Raising a lower bound a few operators at a time: 4 electrons in 5 orbitals of the cation [CH+]=C=CC with its C3–C4 bond stretched to 1.85 Å

The cation C₄H₅⁺ (SMILES [CH+]=C=CC, with its heavy atoms numbered from the left), with its C3–C4 bond stretched from 1.43 to 1.85 Å. Its heavy atoms lie in the xy plane. Bond lengths in Å: C1–C2 1.22; C2–C3 1.37. We keep 4 electrons in 5 localized RHF/6-31G orbitals, and freeze the other 24. Filled in the mean field: 1 = πz(C1–C2–C3), 2 = π(C1–C2). Empty: 3 = πz*(C2–C3), 4 = πz*(C1–C2), 5 = π*(C1–C2).

Let a_p and b_p remove an up and a down electron from orbital p, and E_pq = a_p†a_q + b_p†b_q. Then H = Σ h_pq E_pq + ½ Σ (pq|rs) (E_pq E_rs − δ_qr E_ps) is defined by these rounded integrals, with h_pq = h_qp and (pq|rs) = (qp|rs) = (rs|pq). Any others are set to zero. That can drop small repulsion integrals. With that and the rounding, this H is only a model of the active space. Energies are in millihartree.
h11 = −1904, h22 = −1925, h33 = −1292, h44 = −1612, h55 = −1580, h13 = −203, h14 = 12, h25 = 78, h34 = −58
(11|11) = 442, (11|22) = 403, (11|33) = 369, (11|44) = 425, (11|55) = 427, (22|22) = 483, (22|33) = 283, (22|44) = 456, (22|55) = 485, (33|33) = 547, (33|44) = 279, (33|55) = 321, (44|44) = 539, (44|55) = 466, (55|55) = 519
(12|12) = 15, (13|13) = 84, (14|14) = 106, (15|15) = 13, (23|23) = 4, (24|24) = 15, (25|25) = 140, (34|34) = 18, (35|35) = 5, (45|45) = 19
(11|13) = 57, (11|14) = −44, (11|25) = −48, (11|34) = −33, (22|13) = 77, (22|14) = 17, (22|25) = 13, (22|34) = −18, (33|13) = −80, (33|14) = −74, (33|25) = −69, (33|34) = −12, (44|13) = 85, (44|14) = 59, (44|25) = 48, (44|34) = −9, (55|13) = 74, (55|14) = −10, (55|25) = −22, (55|34) = −29
(12|15) = −5, (12|23) = 7, (12|24) = 3, (12|35) = −4, (12|45) = 15, (13|25) = −4, (13|34) = −21, (14|25) = 97, (14|34) = 34, (15|23) = −4, (15|24) = 12, (15|35) = 6, (15|45) = −2, (23|35) = −3, (23|45) = 6, (24|35) = 5, (24|45) = 7, (25|34) = 33, (35|45) = −3

E₀ is the lowest energy of this finite-basis H for 4 electrons with total spin 0. ⟨H⟩ is linear in the moments γ_pq = ⟨E_pq⟩ and Γ(pq|rs) = ⟨E_pq E_rs⟩ − δ_qr γ_ps, the spin-free one- and two-electron reduced density matrices (RDMs). As H is real, we can take the state to be real, with γ_pq = γ_qp and Γ(pq|rs) = Γ(rs|pq) = Γ(qp|sr). Minimizing ⟨H⟩ over all values of the moments that meet a chosen set of necessary conditions is a semidefinite program, and gives a lower bound (the variational 2-RDM method, or bootstrap).

Our operators are the excitations E_pq, the triplet excitations M_pq = √6 b_p†a_q, the singlet pairs S_pq = b_q a_p + b_p a_q, the triplet pairs T_pq = √6 a_q a_p, the hole pairs S† and T†, and c_p = √2 a_p and c†. The square roots only clear fractions. Averaging a state over all directions of its spin leaves γ and Γ unchanged, so we always do so, for trial states too. Then γ and Γ determine the averages of our operators' products. Normal ordering gives
⟨S_pq†S_rs⟩ = Γ(pr|qs) + Γ(ps|qr)
⟨T_pq†T_rs⟩ = Γ(pr|qs) − Γ(ps|qr)
For holes, add 2δ_pq w_rs + 2δ_rs w_pq − δ_ps w_rq − δ_rq w_ps to each Γ(pq|rs), where w = δ − γ.

The N-representability conditions that we impose are:
- Sum rules, two for the number of electrons and one for the total spin: Σ γ_pp = 4, Σ_r Γ(pq|rr) = 3γ_pq and Σ_r Γ(pr|rq) = 0.
- Box bounds: 0 ≤ γ_pp ≤ 2, 0 ≤ Γ(pp|qq) ≤ 4, and any other γ is within ±1 and Γ within ±2.
- ⟨A†A⟩ ≥ 0 for each single operator A above.
- The square O†O has ⟨O†O⟩ ≥ 0 for every real combination O of the operators in a chosen basis, so that their moment matrix ⟨A†B⟩ is positive semidefinite. It has a block for each type of operator, and the constant 1 counts as type E. Complete blocks give the P (S, T), Q (S†, T†) and G (E, M) conditions.

This H is small enough to diagonalize, so we do that first. To make a trial state, we take the main kets of the exact lowest state, and optimize and round their amplitudes. This trial state, which we don't normalize, gives an upper bound. In its kets, pq creates the singlet pair a_p†b_q† + a_q†b_p†, and pp creates a_p†b_p†.
ψ = 100|11 22⟩ − 14|11 55⟩ − 11|22 44⟩ − 10|22 33⟩ − 6|14 25⟩ + 5|14 22⟩ − 4|22 34⟩ − 3|11 25⟩ + 3|12 45⟩ + 3|44 55⟩ − 2|11 44⟩ + 2|25 44⟩ + |25 34⟩ + |33 55⟩
Its energy is U ≈ −5218.360, and its correlation energy, counted from its first ket, is 67. The orbitals hold 1.92, 1.93, 0.02, 0.06 and 0.06 electrons, each rounded separately. By the gap we mean U minus the lower bound, and by a gain or loss a rise or fall of the lower bound. We also solve with complete blocks beforehand, and use that bound and E₀ to judge our progress and decide when to stop.

We start with these operators in the basis:
Complete blocks: E, M
The bound is then −5236.14.

At each step we look for single operators or small groups that would rule out the current minimizer, and shortlist them, mainly by cheap estimates that use ψ. We try each candidate by solving again, and keep the one that raises the bound most per operator. Those that we show or work through are picked afterwards: the winner, and a sample that favours large gains and violations. Choices are made before rounding, and ties or very near ties are broken arbitrarily. Gains, losses and computed bounds follow from the rounded gaps, so a very small gain or loss shows as zero. Moments, matrix entries, weights and other diagnostics are each rounded from unrounded values, so they can disagree in the last digits, or show as zero when small. Numbers are computed in floating point unless they are called proved. Proved bounds are rounded outwards, and the windows between them come from the printed numbers, as do percentages. By the minimizer we mean the optimal moments, taken near their analytic centre if they aren't unique.

The dual solution is a certificate: it writes ⟨H⟩ as the bound plus nonnegative terms, such as weighted squares. A term's slack is its value in ψ, so the slacks add up to the gap and show where the bound, or ψ, falls short. In a tight certificate, an operator's square can therefore have a large weight only if the operator nearly annihilates ψ. A certificate's split into squares isn't unique, so squares that we quote in different places can come from different splits. In tables, O combines the new operators, and perhaps some already in the basis, so that its square has a negative average at the minimizer.

Step 1. The gap is 17.78. We try 21 candidates, and show 7.
The off-diagonal moments that lower the minimizer's energy most, relative to ψ, are Γ(14|14) = −0.33 (−0.21 in ψ; coefficient 106 in ⟨H⟩, counting every term with this moment), Γ(13|13) = −0.30 (−0.19 in ψ; coefficient 84 in ⟨H⟩), Γ(13|22) = −0.07 (−0.01 in ψ; coefficient 154 in ⟨H⟩) and Γ(25|25) = −0.31 (−0.27 in ψ; coefficient 140 in ⟨H⟩).
add | O | ⟨O†O⟩ | in ψ | gain
S11, S33 | S33 + 0.2 S11 | −0.080 | 0.039 | 2.36
S11, S33, S44 | S33 + 0.9 S44 + 0.3 S11 | −0.36 | 0.040 | 4.39
S22, S55 | S55 + 0.2 S22 | −0.040 | 0.015 | 0.43
S22†, S33†, S55† | S22† + 0.2 S55† + 0.08 S33† | −0.027 | 0.042 | 0.15
S22†, S44†, S55† | S22† + 0.2 S55† + 0.1 S44† | −0.046 | 0.041 | 0.31
T13, T14 | T14 − 0.7 T13 | −0.064 | 0.0072 | 1.39
T15, T24 | T15 + 0.9 T24 | −0.028 | 0.061 | 0.07
We keep S11, S33 and S44. To see why S33 and S11 go together, note that S33|22 33⟩ = S11|11 22⟩. These kets have amplitudes −10 and 100 in ψ, so they cancel in S33 + 0.1 S11. Its square averages to 0.00014 in ψ, against 0.037 for S33 alone. The new certificate has S11 in the square of S33 + 0.55 S44 + 0.21 S11, with weight 48, and its cross terms with S11 supply 40 of the coefficient 84 of Γ(13|13) in ⟨H⟩.

Step 2. The gap is 13.39. We try 15 candidates, and show 8.
Terms with most slack, taking at most one from each block: the square of E44 + 0.9 E22 + 0.88 E55 − 2.64 + … with weight 153 has 3.3; the square of M13 + 0.83 M34 + 0.66 M43 − 0.45 M14 + … with weight 18 has 1.2.
The minimizer has Γ(22|22) = 1.82 (1.91 in ψ). For A = S22†, B = S55† and C = S33†,
⟨A†A⟩ = 4 − 4γ22 + 2Γ(22|22) = 0.1115
⟨A†B⟩ = 2Γ(25|25) = −0.597, ⟨B†B⟩ = 4 − 4γ55 + 2Γ(55|55) = 3.76
⟨A†C⟩ = 2Γ(23|23) = −0.292, ⟨B†C⟩ = 2Γ(35|35) = −0.02, ⟨C†C⟩ = 4 − 4γ33 + 2Γ(33|33) = 3.76
So O = A + 0.16B + 0.08C has ⟨O†O⟩ = −0.0065, against 0.030 in ψ.
Adding S22†, S33† and S55† gains 0.00.
Other candidates:
add | O | ⟨O†O⟩ | in ψ | gain
S13 | S13 − 0.8 S33 | −0.061 | 0.024 | 5.15
S22 | S44 + 0.8 S33 + 0.2 S11 + 0.2 S22 | −0.092 | 0.13 | 0.99
S22, S55 | S55 + 0.8 S33 + 0.2 S11 + 0.2 S22 | −0.24 | 0.070 | 1.73
S55 | S33 + 0.8 S55 + 0.2 S11 | −0.068 | 0.087 | 0.14
S22†, S44†, S55† | S22† + 0.16 S55† + 0.1 S44† | −0.026 | 0.028 | 0.07
T13, T14 | T14 − 0.8 T13 | −0.069 | 0.0072 | 1.80
T14, T25 | T25 + 0.5 T14 | −0.0082 | 0.0035 | 0.08
We keep S13, which takes a singlet pair from πz(C1–C2–C3) and πz*(C2–C3). Since S13 takes an electron from the nearly empty πz*(C2–C3), it nearly annihilates ψ, and its square averages to about 0 there. The new certificate has S13 in the square of S13 − 0.9 S33 + 0.13 S44 − 0.08 S11, with weight 93, and its cross terms with S13 supply 47 of the coefficient 68 of Γ(14|34) in ⟨H⟩.

Step 3. The gap is 8.24. We try 14 candidates, and show 8.
Slack in each block or other part of the certificate, leaving out any that rounds to zero: single operators 0.4, E 3.7, M 3.6, S 0.5.
Terms with most slack: the square of E25 + 0.76 E14 + 0.49 E44 − 1 + … with weight 205 has 1.6; the square of M12 + 0.82 M45 + 0.78 M15 − 0.48 M53 + … with weight 9.3 has 1.4; the square of S33 + 0.55 S44 + 0.21 S11 − 0.06 S13 with weight 53 has 0.5.
The minimizer has Γ(11|11) = 1.866 (1.893 in ψ) and Γ(13|13) = −0.25 (−0.19 in ψ; coefficient 84 in ⟨H⟩). For A = S11†, B = S33† and C = S44†,
⟨A†A⟩ = 4 − 4γ11 + 2Γ(11|11) = 0.093
⟨A†B⟩ = 2Γ(13|13) = −0.51, ⟨B†B⟩ = 4 − 4γ33 + 2Γ(33|33) = 3.89
⟨A†C⟩ = 2Γ(14|14) = −0.49, ⟨B†C⟩ = 2Γ(34|34) = 0.06, ⟨C†C⟩ = 4 − 4γ44 + 2Γ(44|44) = 3.81
So O = A + 0.1B + 0.1C has ⟨O†O⟩ = −0.029, against 0.020 in ψ.
Adding S11†, S33† and S44† gains 0.32.
Other candidates:
add | O | ⟨O†O⟩ | in ψ | gain
S22 | S33 + 0.8 S44 + 0.2 S11 + 0.2 S22 | −0.10 | 0.13 | 1.30
S22, S55 | S33 + S55 + 0.2 S11 + 0.2 S22 | −0.27 | 0.054 | 1.54
S55 | S33 + 0.6 S55 + 0.2 S11 | −0.039 | 0.066 | 0.15
S22†, S33†, S55† | S22† + 0.15 S55† + 0.1 S33† | −0.031 | 0.043 | 0.24
T13, T14 | T14 − 0.9 T13 | −0.025 | 0.0072 | 0.33
T13, T14, T25 | T14 + 0.8 T25 − 0.7 T13 | −0.046 | 0.0051 | 0.46
T14, T25 | T25 + 0.7 T14 | −0.017 | 0.0039 | 0.18
We keep S22, which takes a singlet pair from π(C1–C2).

Step 4. The gap is 6.94. We try 15 candidates, and show 7.
The minimizer has Γ(11|11) = 1.868 (1.893 in ψ) and Γ(13|13) = −0.24 (−0.19 in ψ; coefficient 84 in ⟨H⟩). For A = S11†, B = S33† and C = S44†,
⟨A†A⟩ = 4 − 4γ11 + 2Γ(11|11) = 0.088
⟨A†B⟩ = 2Γ(13|13) = −0.48, ⟨B†B⟩ = 4 − 4γ33 + 2Γ(33|33) = 3.91
⟨A†C⟩ = 2Γ(14|14) = −0.49, ⟨B†C⟩ = 2Γ(34|34) = 0.06, ⟨C†C⟩ = 4 − 4γ44 + 2Γ(44|44) = 3.82
So O = A + 0.1B + 0.1C has ⟨O†O⟩ = −0.028, against 0.020 in ψ.
Adding S11†, S33† and S44† gains 0.27.
Other candidates:
add | O | ⟨O†O⟩ | in ψ | gain
S55 | S55 + 0.9 S33 + 0.2 S11 + 0.2 S22 | −0.092 | 0.061 | 0.24
S22†, S44†, S55† | S22† + 0.15 S55† + 0.05 S44† | −0.013 | 0.0056 | 0.04
S22†, S55† | S22† + 0.15 S55† | −0.0014 | 0.0033 | 0.00
T13, T14, T25 | T13 − T14 − T25 | −0.059 | 0.0056 | 0.44
T13, T14, T34 | T14 − 0.9 T13 + 0.2 T34 | −0.021 | 0.0072 | 0.29
T25, T34 | T25 + 0.3 T34 | −0.0026 | 0.0050 | 0.05
We keep S55, which takes a singlet pair from π*(C1–C2). Note that S55|11 55⟩ = S22|11 22⟩. These kets have amplitudes −14 and 100 in ψ, so they cancel in S55 + 0.14 S22. Its square averages to 0.0014 in ψ, against 0.076 for S55 alone. The new certificate has S55 in the square of S44 + 0.73 S33 + 0.68 S13 + 0.66 S55 + 0.15 S22 + …, with weight 5.0, and its cross terms with S55 supply 13 of the coefficient 19 of Γ(45|45) in ⟨H⟩.

Step 5. The gap is 6.70. We try 16 candidates, and show 9.
(a) The minimizer has Γ(45|54) = −0.008 (0.001 in ψ; coefficient 19 in ⟨H⟩), Γ(14|25) = −0.301 (−0.283 in ψ; coefficient 194 in ⟨H⟩), Γ(11|22) = 3.74, Γ(12|21) = −1.83, Γ(15|24) = 0.059 and Γ(44|55) = 0.029. For O = S45 + 0.1 S12,
⟨O†O⟩ = [Γ(44|55) + Γ(45|54)] + 0.01[Γ(11|22) + Γ(12|21)] + 0.2[Γ(14|25) + Γ(15|24)] = 0.0210 + 0.0191 − 0.0484 = −0.0083, against 0.0027 in ψ.
Adding S12 and S45 gains 0.17, though neither helps alone.
(b) The minimizer has Γ(12|45) = −0.021 (−0.004 in ψ; coefficient 30 in ⟨H⟩) and Γ(11|34) = 0.017 (0.000 in ψ; coefficient −66 in ⟨H⟩). For A = T13, B = T14 and C = T25,
⟨A†A⟩ = Γ(11|33) − Γ(13|31) = 0.014
⟨A†B⟩ = Γ(11|34) − Γ(13|41) = 0.024, ⟨B†B⟩ = Γ(11|44) − Γ(14|41) = 0.014
⟨A†C⟩ = Γ(12|35) − Γ(15|32) = 0.010, ⟨B†C⟩ = Γ(12|45) − Γ(15|42) = −0.010, ⟨C†C⟩ = Γ(22|55) − Γ(25|52) = 0
So O = A − B − C has ⟨O†O⟩ = −0.060, against 0.0056 in ψ.
Adding T13, T14 and T25 gains 0.62.
Gains from other candidates: S14 → 0.00; S14 and S25 → 0.13; S25 → 0.10; S34 → 0.03; S11†, S33† and S44† → 0.37; T13 and T14 → 0.23; T15 and T24 → 0.00.
We keep T13, T14 and T25. Since T14 takes an electron from the nearly empty πz*(C1–C2), it nearly annihilates ψ, and its square averages to only 0.0072 there. The new certificate has T14 in the square of T14 − 0.85 T13 + 0.73 T25, with weight 32, and its cross terms with T14 supply −55 of the coefficient −66 of Γ(11|34) in ⟨H⟩.

Step 6. The gap is 6.08. We try 12 candidates, and show 7.
Slack by part: E 3.5, M 1.8, S 0.4, T 0.4.
Terms with most slack: the square of E25 + 0.73 E14 + 0.46 E44 − 0.9 + … with weight 207 has 1.6; the square of M12 + 0.75 M45 + 0.72 M15 + 0.19 M35 + … with weight 5.9 has 0.7; the square of S44 + 0.57 S33 + 0.53 S13 + 0.34 S55 + … with weight 25 has 0.39.
The minimizer has Γ(22|22) = 1.87 (1.91 in ψ). For A = S22†, B = S55† and C = S44†,
⟨A†A⟩ = 4 − 4γ22 + 2Γ(22|22) = 0.081
⟨A†B⟩ = 2Γ(25|25) = −0.556, ⟨B†B⟩ = 4 − 4γ55 + 2Γ(55|55) = 3.82
⟨A†C⟩ = 2Γ(24|24) = −0.20, ⟨B†C⟩ = 2Γ(45|45) = 0.04, ⟨C†C⟩ = 4 − 4γ44 + 2Γ(44|44) = 3.81
So O = A + 0.14B + 0.05C has ⟨O†O⟩ = −0.010, against 0.0052 in ψ.
Adding S22†, S44† and S55† gains 0.05.
Other candidates:
add | O | ⟨O†O⟩ | in ψ | gain
S25 | S33 − 0.5 S25 + 0.1 S11 | −0.013 | 0.012 | 0.18
S34 | S44 + 0.9 S33 + 0.8 S34 + 0.27 S11 + 0.08 S22 | −0.0058 | 0.023 | 0.03
S11†, S33†, S44† | S11† + 0.1 S33† + 0.1 S44† | −0.022 | 0.020 | 0.25
T12, T15, T24 | T24 + 0.9 T15 + 0.1 T12 | −0.026 | 0.031 | 0.31
T15, T24 | T24 + 0.9 T15 | −0.0025 | 0.057 | 0.00
T34 | T25 + 0.3 T14 + 0.2 T34 | −0.0013 | 0.0037 | 0.06
We keep S25, which takes a singlet pair from π(C1–C2) and π*(C1–C2).

Step 7. The gap is 5.90. We try 15 candidates, and show 6.
The minimizer has Γ(11|34) = 0.009 (0.000 in ψ; coefficient −66 in ⟨H⟩) and Γ(13|41) = −0.0033 (0.0000 in ψ; coefficient 0 in ⟨H⟩). For A = T13, B = T14 and C = T34,
⟨A†A⟩ = Γ(11|33) − Γ(13|31) = 0.0116
⟨A†B⟩ = Γ(11|34) − Γ(13|41) = 0.0119, ⟨B†B⟩ = Γ(11|44) − Γ(14|41) = 0.0122
⟨A†C⟩ = Γ(13|34) − Γ(14|33) = 0.0028, ⟨B†C⟩ = Γ(13|44) − Γ(14|43) = −0.0044, ⟨C†C⟩ = Γ(33|44) − Γ(34|43) = 0.031
So O = A − B − 0.2C has ⟨O†O⟩ = −0.0016, against 0.0072 in ψ.
Adding T34 gains 0.03.
Other candidates:
add | O | ⟨O†O⟩ | in ψ | gain
S12, S24, S35, S45 | S45 − 0.5 S35 + 0.2 S24 + 0.1 S12 | −0.012 | 0.0013 | 0.15
S34 | S34 + 0.8 S13 + 0.7 S44 + 0.5 S25 + 0.14 S11 + 0.07 S22 | −0.0077 | 0.020 | 0.03
S11†, S33†, S34†, S44† | S11† + 0.1 S33† + 0.1 S34† + 0.1 S44† | −0.039 | 0.0083 | 0.69
S11†, S33†, S44† | S11† + 0.1 S33† + 0.1 S44† | −0.024 | 0.020 | 0.28
T12, T15, T23, T24 | T24 + 0.8 T15 − 0.4 T23 + 0.1 T12 | −0.033 | 0.015 | 0.49
We keep S11†, S33†, S34† and S44†. Note that S11†|22 33⟩ = S33†|11 22⟩. These kets have amplitudes −10 and 100 in ψ, so they cancel in S11† + 0.1 S33†. Its square averages to 0.066 in ψ, against 0.10 for S11† alone. The new certificate has S33† in the square of S11† + 0.12 S44† + 0.1 S33† + 0.08 S34†, with weight 29.

Step 8. The gap is 5.21. We try 13 candidates, and show 7.
(a) The minimizer has Γ(22|22) = 1.882 (1.909 in ψ) and Γ(15|15) = −0.07 (0.00 in ψ; coefficient 13 in ⟨H⟩). For A = S22†, B = S11†, C = S55† and D = S44†,
⟨A†A⟩ = 4 − 4γ22 + 2Γ(22|22) = 0.084
⟨A†B⟩ = 2Γ(12|12) = −0.008, ⟨B†B⟩ = 4 − 4γ11 + 2Γ(11|11) = 0.112
⟨A†C⟩ = 2Γ(25|25) = −0.561, ⟨B†C⟩ = 2Γ(15|15) = −0.15, ⟨C†C⟩ = 4 − 4γ55 + 2Γ(55|55) = 3.82
⟨A†D⟩ = 2Γ(24|24) = −0.18, ⟨B†D⟩ = 2Γ(14|14) = −0.47, ⟨C†D⟩ = 2Γ(45|45) = 0.04, ⟨D†D⟩ = 4 − 4γ44 + 2Γ(44|44) = 3.81
So O = A + 0.6B + 0.2C + 0.1D has ⟨O†O⟩ = −0.046, against 0.035 in ψ.
Adding S22† and S55† gains 0.52, and separately they gain 0.14 and 0.10.
(b) The minimizer has Γ(13|44) = −0.015 (−0.006 in ψ; coefficient 170 in ⟨H⟩) and Γ(34|43) = −0.007 (0.003 in ψ; coefficient 18 in ⟨H⟩). For A = S34, B = S14 and C = S25,
⟨A†A⟩ = Γ(33|44) + Γ(34|43) = 0.0160
⟨A†B⟩ = Γ(13|44) + Γ(14|43) = −0.0209, ⟨B†B⟩ = Γ(11|44) + Γ(14|41) = 0.046
⟨A†C⟩ = Γ(23|54) + Γ(24|53) = −0.0119, ⟨B†C⟩ = Γ(12|45) + Γ(15|42) = −0.0178, ⟨C†C⟩ = Γ(22|55) + Γ(25|52) = 0.048
So O = A + 0.6B + 0.5C has ⟨O†O⟩ = −0.0031, against 0.018 in ψ.
Adding S14 and S34 gains 0.15, and separately they gain 0.10 and 0.04.
Gains from other candidates: S13† → 0.13; S14† → 0.13; S22† → 0.14; T15, T24 and T45 → 0.07; T34 → 0.09.
We keep S22† and S55†. Note that S22†|11 55⟩ = S55†|11 22⟩. These kets have amplitudes −14 and 100 in ψ, so they cancel in S22† + 0.14 S55†. Its square averages to 0.0030 in ψ, against 0.078 for S22† alone. The new certificate has S55† in the square of S11† + 0.31 S22† + 0.13 S44† + 0.06 S55† + …, with weight 26, and its cross terms with S55† supply 6.2 of the coefficient 13 of Γ(15|15) in ⟨H⟩.

With 16 operators added, the bound is −5223.05 and the gap is 4.69. We stop here, because little is left to gain in this way.

Gains from completing one block: S → 0.27; S† → 0.25; T → 0.31; T† → 0.00.
Completing every block, which gives all of P, Q and G, would leave a gap of 4.04. Adding the T1 and T2 conditions as well, ⟨O†O + OO†⟩ ≥ 0 for every cubic O, would leave 1.187.

Call an orbital full if it holds over 1.5 electrons in ψ, empty if under 0.5, and otherwise half-full. This is what the bound loses when a whole class of operators is taken out of the basis, leaving aside the constant and any linear operators:
block | takes electrons from | puts them into | operators | loss
E | full | full | 4 | 6.50
E | empty | full | 6 | 272.3
E | full | empty | 6 | 176.5
E | empty | empty | 9 | 95.9
M | full | full | 4 | 0.34
M | empty | full | 6 | 9.91
M | full | empty | 6 | 7.79
M | empty | empty | 9 | 1.07
S | full, full | – | 2 | 8.69
S | empty, full | – | 2 | 3.98
S | empty, empty | – | 3 | 9.95
S† | – | full, full | 2 | 1.21
S† | – | empty, empty | 4 | 1.21
T | empty, full | – | 3 | 1.05

The sum-of-squares certificate for the conditions that we chose, rounded to rational numbers and verified in exact arithmetic, proves E₀ ≥ −5223.06. These are some of its main squares:
weight | operator | slack
243 | E25 + 0.43 E14 + 0.35 E44 − 0.66 + … | 1.47
150 | E14 + 0.34 E44 + 0.23 E22 − 0.56 + … | 0.55
45 | S33 + 0.58 S44 + 0.18 S11 + 0.13 S55 + … | 0.08
45 | E54 + 0.91 E21 − 0.38 E53 − 0.17 E12 + … | 0.13
34 | M25 + 0.45 M14 − 0.18 M43 − 0.16 M52 + … | 0.14
28 | S11† + 0.27 S22† + 0.13 S44† + 0.1 S33† + … | 0.25
Note that M25|11 55⟩ = −M52|11 22⟩. These kets have amplitudes −14 and 100 in ψ, so they cancel in M25 − 0.14 M52. Its square averages to 0.0073 in ψ, against 0.12 for M25 alone.

With the trial state, we have proved −5223.06 ≤ E₀ ≤ −5218.36, a window of 4.70, or 7.0% of ψ's correlation energy. Our earlier diagonalization gave E₀ ≈ −5219.06, so the lower bound is off by 4.00 and the upper by 0.70.